Which operators carry a lower bound: 5 electrons in 5 orbitals of Mn(CO)F⁻ with its C–O bond stretched to 2.15 Å

Mn(CO)F⁻, bent to 120°, with its C–O bond stretched from 1.15 to 2.15 Å. It lies in the xy plane. Bond lengths in Å: Mn–C 1.91. We keep 5 electrons in 5 localized ROHF/def2-SVP orbitals of the doublet, and freeze the other 44. Filled in the mean field: 1 = s(C), 2 = pz(O). Half filled: 3 = p(C). Empty: 4 = pz(C), 5 = σ*(Mn–C).

Let a_p and b_p remove an up and a down electron from orbital p, and E_pq = a_p†a_q + b_p†b_q. Then H = Σ h_pq E_pq + ½ Σ (pq|rs) (E_pq E_rs − δ_qr E_ps) is defined by these rounded integrals, with h_pq = h_qp and (pq|rs) = (qp|rs) = (rs|pq). Any others are set to zero. That can drop small repulsion integrals, apart from their mean field, which we add to h. With that and the rounding, this H is only a model of the active space. Energies are in millihartree.
h11 = −2000, h22 = −1697, h33 = −1544, h44 = −1548, h55 = −692, h13 = 13, h15 = 130, h24 = 1, h35 = 72
(11|11) = 544, (11|22) = 235, (11|33) = 504, (11|44) = 521, (11|55) = 291, (22|22) = 762, (22|33) = 225, (22|44) = 230, (22|55) = 137, (33|33) = 508, (33|44) = 476, (33|55) = 274, (44|44) = 551, (44|55) = 296, (55|55) = 330
(12|12) = 2, (13|13) = 97, (14|14) = 93, (15|15) = 29, (24|24) = 8, (34|34) = 24, (35|35) = 13, (45|45) = 10
(11|13) = −6, (11|15) = −72, (11|24) = 22, (11|35) = −29, (22|15) = −2, (22|24) = −54, (22|35) = −11, (33|13) = −7, (33|15) = −61, (33|24) = 19, (33|35) = −28, (44|13) = −8, (44|15) = −63, (44|24) = 24, (44|35) = −28, (55|15) = −9, (55|24) = 11, (55|35) = −10
(12|14) = 8, (13|15) = −7, (13|35) = −14, (14|34) = −2, (14|45) = −19, (15|24) = −4, (15|35) = 6, (23|34) = 2, (34|45) = −2

E₀ is the lowest energy of this finite-basis H for 5 electrons with total spin 1/2. ⟨H⟩ is linear in the moments γ_pq = ⟨E_pq⟩ and Γ(pq|rs) = ⟨E_pq E_rs⟩ − δ_qr γ_ps, the spin-free one- and two-electron reduced density matrices (RDMs). As H is real, we can take the state to be real, with γ_pq = γ_qp and Γ(pq|rs) = Γ(rs|pq) = Γ(qp|sr). Minimizing ⟨H⟩ over all values of the moments that meet a chosen set of necessary conditions is a semidefinite program, and gives a lower bound (the variational 2-RDM method, or bootstrap).

Our operators are the excitations E_pq, the triplet excitations M_pq = √6 b_p†a_q, the singlet pairs S_pq = b_q a_p + b_p a_q, the triplet pairs T_pq = √6 a_q a_p, the hole pairs S† and T†, and c_p = √2 a_p and c†. The square roots only clear fractions. Averaging a state over all directions of its spin leaves γ and Γ unchanged, so we always do so, for trial states too. Then γ and Γ determine the averages of our operators' products. Normal ordering gives
⟨E_pq†E_rs⟩ = δ_pr γ_qs + Γ(qp|rs)
⟨M_pq†M_rs⟩ = 3δ_pr γ_qs − Γ(qp|rs) − 2Γ(qs|rp)
⟨S_pq†S_rs⟩ = Γ(pr|qs) + Γ(ps|qr)
⟨T_pq†T_rs⟩ = Γ(pr|qs) − Γ(ps|qr)
For holes, add 2δ_pq w_rs + 2δ_rs w_pq − δ_ps w_rq − δ_rq w_ps to each Γ(pq|rs), where w = δ − γ.

The N-representability conditions that we impose are:
- Sum rules, two for the number of electrons and one for the total spin: R = Σ γ_pp − 5, R_pq = Σ_r Γ(pq|rr) − 4γ_pq and V = Σ Γ(pq|qp) + 4 are zero.
- Box bounds: 0 ≤ γ_pp ≤ 2, 0 ≤ Γ(pp|qq) ≤ 4, and any other γ is within ±1 and Γ within ±2.
- ⟨A†A⟩ ≥ 0 for each single operator A above.
- The square O†O has ⟨O†O⟩ ≥ 0 for every real combination O of the operators in a chosen basis, so that their moment matrix ⟨A†B⟩ is positive semidefinite. It has a block for each type of operator, and the constant 1 counts as type E. Complete blocks give the P (S, T), Q (S†, T†) and G (E, M) conditions.

This H is small enough to diagonalize, so we do that first. To make a trial state, we take the main kets of the exact lowest state, and optimize and round their amplitudes. This trial state, which we don't normalize, gives an upper bound. In its kets, pq creates the singlet pair a_p†b_q† + a_q†b_p†, pp creates a_p†b_p†, and a lone p creates a_p†.
ψ = 200|11 22 3⟩ − 20|22 44 3⟩ + 4|13 22 5⟩ − 3|22 55 3⟩ + 2|15 22 3⟩ + |15 24 3⟩
Its energy is U ≈ −5345.459, and its correlation energy, counted from its first ket, is 10.5. The orbitals hold 1.98, 2.00, 1.00, 0.02 and 0.00 electrons. By the gap we mean U minus the lower bound, and by a gain or loss a rise or fall of the lower bound. We also use E₀ to judge our progress and decide when to stop.

We start with all 111 operators in the basis. The bound is then −5347.004, and the gap is 1.545. Adding the T1 and T2 conditions as well, ⟨O†O + OO†⟩ ≥ 0 for every cubic O, would leave 0.190. The question is which of our operators the bound needs, if we let the gap grow to a limit of about 5.4. Choices are made before rounding, and ties or very near ties are broken arbitrarily. Gains, losses and computed bounds follow from the rounded gaps, so a very small gain or loss shows as zero. Moments, matrix entries, weights and other diagnostics are each rounded from unrounded values, so they can disagree in the last digits, or show as zero when small. Numbers are computed in floating point unless they are called proved. Proved bounds are rounded outwards, and the windows between them come from the printed numbers, as do percentages. By the minimizer we mean the optimal moments, taken near their analytic centre if they aren't unique.

Leaving aside the smallest blocks:
block | operators | gap without it | gap with no other block
E | 26 | 2.155 | 36.5
M | 25 | 2.370 | 27.20
S | 15 | 3.76 | 671
S† | 15 | 12.60 | 494
T | 10 | 1.598 | 2397
T† | 10 | 1.586 | 2123

The dual solution is a certificate: it writes ⟨H⟩ as the bound plus nonnegative terms, such as weighted squares. A term's slack is its value in ψ, so the slacks add up to the gap and show where the bound, or ψ, falls short. In a tight certificate, an operator's square can therefore have a large weight only if the operator nearly annihilates ψ. A certificate's split into squares isn't unique, so squares that we quote in different places can come from different splits.

These are some of the certificate's main squares:
weight | operator | slack
108 | S11† + 0.22 S33† + 0.11 S44† + 0.04 S24† + … | 0.08
91 | E14 + 0.18 E25 + 0.17 E21 − 0.17 E45 + … | 0.03
91 | M15 + 0.29 M35 − 0.24 M24 + 0.11 M44 + … | 0.14
70 | E13 − 0.18 E35 − 0.14 E15 + 0.09 + … | 0.76
43 | S55 + 0.21 S44 − 0.16 S35 + 0.05 S33 + … | 0.03
32 | M14 − 0.25 M25 − 0.15 M45 − 0.11 M41 + … | 0.04
To see why S11† and S44† go together, note that S11†|22 44 3⟩ = S44†|11 22 3⟩. These kets have amplitudes −20 and 200 in ψ, so they cancel in S11† + 0.1 S44†. Its square averages to 0.00092 in ψ, against 0.040 for S11† alone.
Since E14 takes an electron from the nearly empty pz(C), it nearly annihilates ψ, and its square averages to only 0.020 there.
Since M15 takes an electron from the nearly empty σ*(Mn–C), it nearly annihilates ψ, and its square averages to only 0.0025 there.

Losses from leaving out sum rules instead: the R_pp → 0.163; the other R_pq → 0.000; the spin rules → 0.490; all but R → 0.664.

We first remove the whole of blocks T†, c and c†, which leaves a gap of 1.586. We then try removing each operator in turn, and drop E12, E23, E32, E33, E54, M13, M32, M34, S12, S14, S22, S23, S25, S34, S45, S12†, S13†, S14†, S15†, S23†, S25†, S34†, S45†, T12, T14, T23, T24, T25, T34 and T45, which add little. That leaves a gap of 1.609. From here we remove one operator at a time. Removing an operator is like adding an infinite ε to its diagonal entry in the moment matrix. As ε grows, the bound falls at the rate Z, the operator's diagonal entry in the certificate's Gram matrix. But Z shrinks as other operators take over, at first over the range r = −Z/(dZ/dε). So Zr is a rough guide to the loss. It is usually too low, and far too low if the others can't take over fully. One extra solve gives Z and r for every operator, from the interior-point solver's Hessian on the central path at a barrier weight of gap/200. The first time, we try every removal by solving again. After that we try the four with the least Zr, five at random, and those that lost least when last tried. We take the one that loses least, and the tables show it with a random sample of the others that we tried.

Next we remove these, with the gap after each: E11 → 1.614; M23 → 1.622; M52 → 1.630; M43 → 1.641.

With 57 operators left, the gap is 1.641. We try 13 removals, and show 6.
operator | Z | r | Zr | loss
E24 | 17 | 0.0032 | 0.054 | 0.047
E44 | 0.28 | 0.062 | 0.017 | 0.147
E52 | 0.012 | 1.9 | 0.023 | 0.025
M12 | 0.31 | 0.045 | 0.014 | 0.012
M31 | 0.018 | 1.8 | 0.032 | 0.071
M41 | 0.15 | 0.32 | 0.048 | 0.049
We remove M12, which moves an electron from pz(O) to s(C) and flips its spin.
The new minimizer has Γ(14|14) = −0.219 (−0.198 in ψ; coefficient 93 in ⟨H⟩, counting every term with this moment) and Γ(15|24) = 0.041 (0.020 in ψ; coefficient −8 in ⟨H⟩). For A = M14, B = M25, C = M41 and D = M12,
⟨A†A⟩ = 3γ44 − 2Γ(11|44) − Γ(14|41) = 0.07384
⟨A†B⟩ = −2Γ(12|54) − Γ(14|52) = −0.00571, ⟨B†B⟩ = 3γ55 − 2Γ(22|55) − Γ(25|52) = 0.00294
⟨A†C⟩ = −3Γ(14|14) = 0.6557, ⟨B†C⟩ = −Γ(14|25) − 2Γ(15|24) = −0.0659, ⟨C†C⟩ = 3γ11 − 2Γ(11|44) − Γ(14|41) = 5.922
⟨A†D⟩ = 3γ24 − 2Γ(11|24) − Γ(12|41) = 0.0020, ⟨B†D⟩ = −3Γ(12|52) = −0.0092, ⟨C†D⟩ = −3Γ(12|14) = 0.001, ⟨D†D⟩ = 3γ22 − 2Γ(11|22) − Γ(12|21) = 0.073
So O = A − B − 0.12C − 0.1D has ⟨O†O⟩ = −0.0012, against 0.0021 in ψ.

Next we remove these, with the gap after each: M53 → 1.669; M42 → 1.690.

With 54 operators left, the gap is 1.690. We try 12 removals, and show 9.
operator | Z | r | Zr | loss
E25 | 4.5 | 0.0032 | 0.014 | 0.042
E31 | 0.12 | 0.27 | 0.032 | 0.026
E34 | 0.56 | 0.017 | 0.010 | 0.322
E42 | 0.050 | 1.3 | 0.065 | 0.058
E45 | 12 | 0.0076 | 0.091 | 0.117
M54 | 0.48 | 0.041 | 0.020 | 0.013
S35† | 0.020 | 1.2 | 0.024 | 0.025
S44† | 1.7 | 1.6 | 2.7 | 3.55
T15 | 6.5 | 0.0037 | 0.024 | 0.031
We remove M54, which moves an electron from pz(C) to σ*(Mn–C) and flips its spin.
The new minimizer has Γ(44|55) = 0.0033 (0.0001 in ψ) and Γ(45|45) = 0.0047 (0.0030 in ψ; coefficient 10 in ⟨H⟩). For A = M45 and B = M54,
⟨A†A⟩ = 3γ55 − 2Γ(44|55) − Γ(45|54) = 0.0014
⟨A†B⟩ = −3Γ(45|45) = −0.0140, ⟨B†B⟩ = 3γ44 − 2Γ(44|55) − Γ(45|54) = 0.071
So O = A + 0.2B has ⟨O†O⟩ = −0.0014, against 0.0021 in ψ.

Next we remove these, with the gap after each: M45 → 1.704; M21 → 1.709.

With 51 operators left, the gap is 1.709. We try 15 removals, and show 7.
operator | Z | r | Zr | loss
E31 | 0.12 | 0.26 | 0.031 | 0.024
E34 | 0.55 | 0.017 | 0.009 | 0.327
E52 | 0.010 | 2.7 | 0.027 | 0.056
M51 | 0.034 | 3.3 | 0.11 | 0.189
S13 | 0.27 | 0.40 | 0.11 | 0.123
S35† | 0.020 | 1.2 | 0.024 | 0.026
T15 | 7.7 | 0.0037 | 0.028 | 0.048
We remove E31, which moves an electron from s(C) to p(C).

With 50 operators left, the gap is 1.733. We try 13 removals, and show 7.
operator | Z | r | Zr | loss
E24 | 19 | 0.0036 | 0.068 | 0.289
E25 | 5.0 | 0.0029 | 0.015 | 0.078
E51 | 0.076 | 1.1 | 0.084 | 0.127
M31 | 0.023 | 2.0 | 0.046 | 0.092
M33 | 0.13 | 1.9 | 0.25 | 8.18
S35 | 37 | 0.0047 | 0.17 | 0.224
S35† | 0.029 | 1.4 | 0.041 | 0.042
We remove S35†, which puts a singlet pair into p(C) and σ*(Mn–C).
The new minimizer has Γ(14|14) = −0.218 (−0.198 in ψ; coefficient 93 in ⟨H⟩). For A = S11†, B = S44†, C = S35† and D = S55†,
⟨A†A⟩ = 4 − 4γ11 + 2Γ(11|11) = 0.05063
⟨A†B⟩ = 2Γ(14|14) = −0.4360, ⟨B†B⟩ = 4 − 4γ44 + 2Γ(44|44) = 3.943
⟨A†C⟩ = 2Γ(13|15) = 0.0336, ⟨B†C⟩ = 2Γ(34|54) = −0.002, ⟨C†C⟩ = 2 − γ33 − γ55 + Γ(33|55) + Γ(35|53) = 1.00
⟨A†D⟩ = 2Γ(15|15) = −0.087, ⟨B†D⟩ = 2Γ(45|45) = 0.009, ⟨C†D⟩ = −2γ35 + 2Γ(35|55) = −0.01, ⟨D†D⟩ = 4 − 4γ55 + 2Γ(55|55) = 3.99
So O = A + 0.11B − 0.03C + 0.02D has ⟨O†O⟩ = −0.00051, against 0.0015 in ψ.

With 49 operators left, the gap is 1.775. We try 12 removals, and show 5.
operator | Z | r | Zr | loss
E44 | 0.19 | 0.062 | 0.012 | 0.143
M25 | 6.2 | 0.0044 | 0.027 | 0.052
M41 | 0.13 | 0.35 | 0.046 | 0.052
T13 | 0.014 | 1.8 | 0.025 | 0.046
T15 | 6.4 | 0.0045 | 0.029 | 0.054
We remove T13, which takes a triplet pair from s(C) and p(C).
The new minimizer has Γ(35|53) = 0.0022 (0.0000 in ψ; coefficient 13 in ⟨H⟩) and Γ(13|35) = 0.058 (0.030 in ψ; coefficient −28 in ⟨H⟩). For A = T35 and B = T13,
⟨A†A⟩ = Γ(33|55) − Γ(35|53) = 0.0001
⟨A†B⟩ = Γ(13|35) − Γ(15|33) = 0.056, ⟨B†B⟩ = Γ(11|33) − Γ(13|31) = 2.96
So O = A − 0.02B has ⟨O†O⟩ = −0.0010, against 0.0011 in ψ.

With 48 operators left, the gap is 1.821. We try 10 removals, and show 7.
operator | Z | r | Zr | loss
E24 | 18 | 0.0034 | 0.061 | 0.287
E25 | 4.7 | 0.0032 | 0.015 | 0.081
E34 | 0.65 | 0.015 | 0.010 | 0.286
E44 | 0.19 | 0.060 | 0.011 | 0.136
M25 | 6.8 | 0.0043 | 0.029 | 0.053
M41 | 0.13 | 0.35 | 0.046 | 0.053
T15 | 5.2 | 0.0042 | 0.022 | 0.043
We remove T15, which takes a triplet pair from s(C) and σ*(Mn–C).
The new minimizer has Γ(15|53) = 0.0016 (0.0000 in ψ; coefficient 12 in ⟨H⟩) and Γ(13|55) = −0.0013 (0.0000 in ψ; coefficient 0 in ⟨H⟩). For A = T15 and B = T35,
⟨A†A⟩ = Γ(11|55) − Γ(15|51) = 0.0003
⟨A†B⟩ = Γ(13|55) − Γ(15|53) = −0.0029, ⟨B†B⟩ = Γ(33|55) − Γ(35|53) = 0
So O = A + B has ⟨O†O⟩ = −0.0055, against 0.0023 in ψ.

Next we remove T35, which leaves a gap of 1.864.

With 46 operators left, the gap is 1.864. We try 9 removals, and show 6.
operator | Z | r | Zr | loss
E22 | 88 | 0.0042 | 0.37 | 6.50
E25 | 5.1 | 0.0030 | 0.015 | 0.104
E52 | 0.010 | 2.7 | 0.027 | 0.048
M25 | 7.6 | 0.0044 | 0.033 | 0.078
S44 | 7.8 | 0.011 | 0.086 | 12.11
S33† | 4.9 | 0.39 | 1.9 | 31.2
We remove E52, which moves an electron from pz(O) to σ*(Mn–C).
The new minimizer has Γ(14|14) = −0.218 (−0.198 in ψ; coefficient 93 in ⟨H⟩) and Γ(14|25) = −0.05 (−0.01 in ψ; coefficient 0 in ⟨H⟩). For A = E14, B = E41 and C = E52,
⟨A†A⟩ = γ44 + Γ(14|41) = 0.0243
⟨A†B⟩ = Γ(14|14) = −0.2182, ⟨B†B⟩ = γ11 + Γ(14|41) = 1.973
⟨A†C⟩ = Γ(14|25) = −0.048, ⟨B†C⟩ = Γ(14|52) = 0.01, ⟨C†C⟩ = γ22 + Γ(25|52) = 2.00
So O = A + 0.11B + 0.02C has ⟨O†O⟩ = −0.00091, against 0.00066 in ψ.

With 45 operators left, the gap is 1.912. We try 13 removals, and show 6.
operator | Z | r | Zr | loss
E21 | 53 | 0.0020 | 0.11 | 0.090
E25 | 8.0 | 0.0026 | 0.021 | 0.104
E35 | 5.1 | 0.017 | 0.087 | 1.56
E43 | 0.035 | 1.5 | 0.053 | 0.059
E44 | 0.20 | 0.059 | 0.012 | 0.124
M25 | 7.4 | 0.0053 | 0.039 | 0.099
We remove E43, which moves an electron from p(C) to pz(C).
The new minimizer has Γ(14|14) = −0.218 (−0.198 in ψ; coefficient 93 in ⟨H⟩) and Γ(14|41) = −0.004 (0.000 in ψ; coefficient 93 in ⟨H⟩). For A = E14, B = E41 and C = E43,
⟨A†A⟩ = γ44 + Γ(14|41) = 0.0240
⟨A†B⟩ = Γ(14|14) = −0.2176, ⟨B†B⟩ = γ11 + Γ(14|41) = 1.97
⟨A†C⟩ = Γ(14|34) = 0.033, ⟨B†C⟩ = γ13 + Γ(14|43) = 0.00, ⟨C†C⟩ = γ33 + Γ(34|43) = 0.98
So O = A + 0.11B − 0.03C has ⟨O†O⟩ = −0.0011, against 0.0011 in ψ.

Next we remove these, with the gap after each: S24† → 2.016; E42 → 2.098; E45 → 2.202; E51 → 2.340; E44 → 2.505.

With 39 operators left, the gap is 2.505. We try 10 removals, and show 6.
operator | Z | r | Zr | loss
E14 | 64 | 0.0065 | 0.42 | 3.32
E21 | 23 | 0.0061 | 0.14 | 1.81
E34 | 1.0 | 0.014 | 0.014 | 0.111
E41 | 0.92 | 0.38 | 0.35 | 0.81
M14 | 12 | 0.012 | 0.14 | 0.59
S55 | 35 | 0.010 | 0.35 | 11.95
We remove E34, which moves an electron from pz(C) to p(C).
The new minimizer has Γ(14|43) = 0.12 (0.00 in ψ; coefficient −4 in ⟨H⟩), γ44 = 0.04, Γ(14|41) = −0.02 and Γ(34|43) = −0.02. For O = E14 − E34,
⟨O†O⟩ = [γ44 + Γ(14|41)] + [γ44 + Γ(34|43)] − 2Γ(14|43) = 0.02 + 0.02 − 0.24 = −0.20, against 0.030 in ψ.

With 38 operators left, the gap is 2.616. We try 16 removals, and show 6.
operator | Z | r | Zr | loss
E24 | 18 | 0.0087 | 0.16 | 44.0
E25 | 14 | 0.0085 | 0.12 | 0.98
M22 | 16 | 0.027 | 0.43 | 0.66
M44 | 6.1 | 0.34 | 2.1 | 93.6
M51 | 0.042 | 3.9 | 0.16 | 0.283
S55† | 0.11 | 3.8 | 0.42 | 0.57
We remove M51, which moves an electron from s(C) to σ*(Mn–C) and flips its spin. That makes S55† matter more: its loss rises from 0.57 to 1.42.
The new minimizer has Γ(13|35) = 0.07 (0.03 in ψ; coefficient −28 in ⟨H⟩) and Γ(15|15) = −0.07 (−0.03 in ψ; coefficient 29 in ⟨H⟩). For A = M15, B = M33 and C = M51,
⟨A†A⟩ = 3γ55 − 2Γ(11|55) − Γ(15|51) = 0.0077
⟨A†B⟩ = −2Γ(13|35) − Γ(15|33) = −0.142, ⟨B†B⟩ = 3γ33 − 3Γ(33|33) = 2.94
⟨A†C⟩ = −3Γ(15|15) = 0.20, ⟨B†C⟩ = −2Γ(13|35) − Γ(15|33) = −0.14, ⟨C†C⟩ = 3γ11 − 2Γ(11|55) − Γ(15|51) = 5.92
So O = A + 0.05B − 0.03C has ⟨O†O⟩ = −0.0054, against 0.0042 in ψ.

Next we remove these, with the gap after each: M14 → 3.38; M55 → 3.84; M22 → 4.53.

Every removal that we try now would take the gap past our limit, so we stop. A check of all the removals shows that the cheapest, of E53, would raise it to 5.64. We end with these 34 operators, for which the bound is −5349.99 and the gap is 4.53:
Block E: 1, E13, E14, E15, E21, E22, E24, E25, E35, E41, E53, E55
Block M: M11, M15, M24, M25, M31, M33, M35, M41, M44
Block S: S11, S13, S15, S24, S33, S35, S44, S55
Block S†: S11†, S22†, S33†, S44†, S55†

Losses don't add. Two operators that can stand in for each other lose more together than the sum, and two that need each other lose less. We try a random 40 of the 318 pairs that share an orbital or a block. These are the three that lose most relative to the sum, the two that lose least, and three more at random:
A | B | without A | without B | without both
E14 | M41 | 2.33 | 14.80 | 17.16
E14 | M44 | 2.33 | 93.1 | 96.8
E15 | E22 | 240.2 | 628 | 651
E35 | E53 | 3.20 | 1.11 | 65.3
M11 | S11 | 27.2 | 1.48 | 99.9
M25 | M41 | 14.80 | 14.80 | 14.80
M31 | M41 | 10.49 | 14.80 | 25.6
S33 | S33† | 14.44 | 39.8 | 251.1

For a proof in whole numbers, we take the conditions that we chose, and leave out operators or split blocks wherever that loses little. We then search for whole numbers near their sum-of-squares certificate for 40⟨H⟩, by lattice reduction and simulated annealing, having found nothing good enough for 4⟨H⟩, 10⟨H⟩ or 20⟨H⟩. Each Gram matrix Z below is given by its lower triangle. It is positive semidefinite, since in Gaussian elimination every pivot is positive, and so Σ Z_AB ⟨A†B⟩ ≥ 0.

1: 21850
E22: −10854 5392
E13: −606 280 3832
E55: −5135 2547 752 2613
E24: 5800 −2880 0 −280 2477
E15: −4143 2060 −110 1976 −160 2043
E35: −1237 616 −232 666 0 506 360
E53: −45 24 −263 −6 0 48 22 20
Pivots: 21850, 0.27, 2173, 1307, 39, 187, 108, 0.43

E25: 1298
E14: 0 831
E21: 0 288 559
E41: 80 78 0 14
Pivots: 1298, 831, 459, 0.16

M11: 3838
M35: 90 1757
M15: 208 206 1493
M24: −160 0 0 452
M44: −720 40 380 0 348
M31: −14 53 88 0 40 8
M33: −9 −14 50 −40 14 2 6
Pivots: 3838, 1755, 1459, 445, 92, 0.03, 0.03

M25: 1298
M41: 80 5
Pivots: 1298, 0.07

S35: 1897
S44: −40 1618
S55: 10 73 1367
S15: −60 −380 −98 610
S33: −41 129 82 −164 181
S24: 0 120 0 0 40 53
S11: −8 203 63 −58 24 16 28
S13: −144 −40 96 10 3 0 −1 20
Pivots: 1897, 1617, 1364, 513, 132, 32, 0.22, 0.13

S11†: 5795
S22†: 20 5119
S33†: 946 0 174
S44†: 688 80 111 83
S55†: 227 0 37 27 9
Pivots: 5795, 5119, 20, 0.06, 0.05

Single squares, with |O|² = O†O: 400|E45|² + 648|M55|² + 479|M21|² + 1016|S34|² + 1758|T24†|²
Sum rules: −27374 R + 10748 R11 − 560 R13 − 4280 R15 − 390 R22 + 1440 R24 + 9390 R33 − 2160 R35 + 8662 R44 + 3089 R55
Subtract the averages of all these from 40⟨H⟩. For example, these coefficients of 40⟨H⟩ split as follows:
Γ(12|21): 80 = −479 (single squares) + 559 (E)
Γ(13|31): 3880 = 3832 (E) + 28 (M) + 20 (S)
Γ(13|35): −1120 = −526 (E) − 306 (M) − 288 (S)
Γ(14|14): 3720 = 156 (E) + 812 (S) + 2752 (S†)
Γ(15|15): 1160 = 252 (S) + 908 (S†)
Γ(15|24): −320 = −320 (M)
Γ(24|42): 320 = −1758 (single squares) + 2477 (E) − 452 (M) + 53 (S)
Γ(34|43): 960 = 1016 (single squares) − 56 (M)
Γ(45|45): 400 = 292 (S) + 108 (S†)
The remainder is −213988 − 17γ11 + 54γ55 + 179Γ(11|55) + 21Γ(22|44) + 283Γ(22|55) + 78Γ(33|33) + 98Γ(33|55) + 89Γ(44|55) + 90Γ(55|55), which by the box bounds is at least −214022.
So E₀ ≥ −214022/40. The computed bound was −5349.99, so this shorter proof gives up 0.56.

With the trial state, we have proved −5350.55 ≤ E₀ ≤ −5345.45, a window of 5.10, or 49% of ψ's correlation energy. Our earlier diagonalization gave E₀ ≈ −5345.64, so the lower bound is off by 4.91 and the upper by 0.19.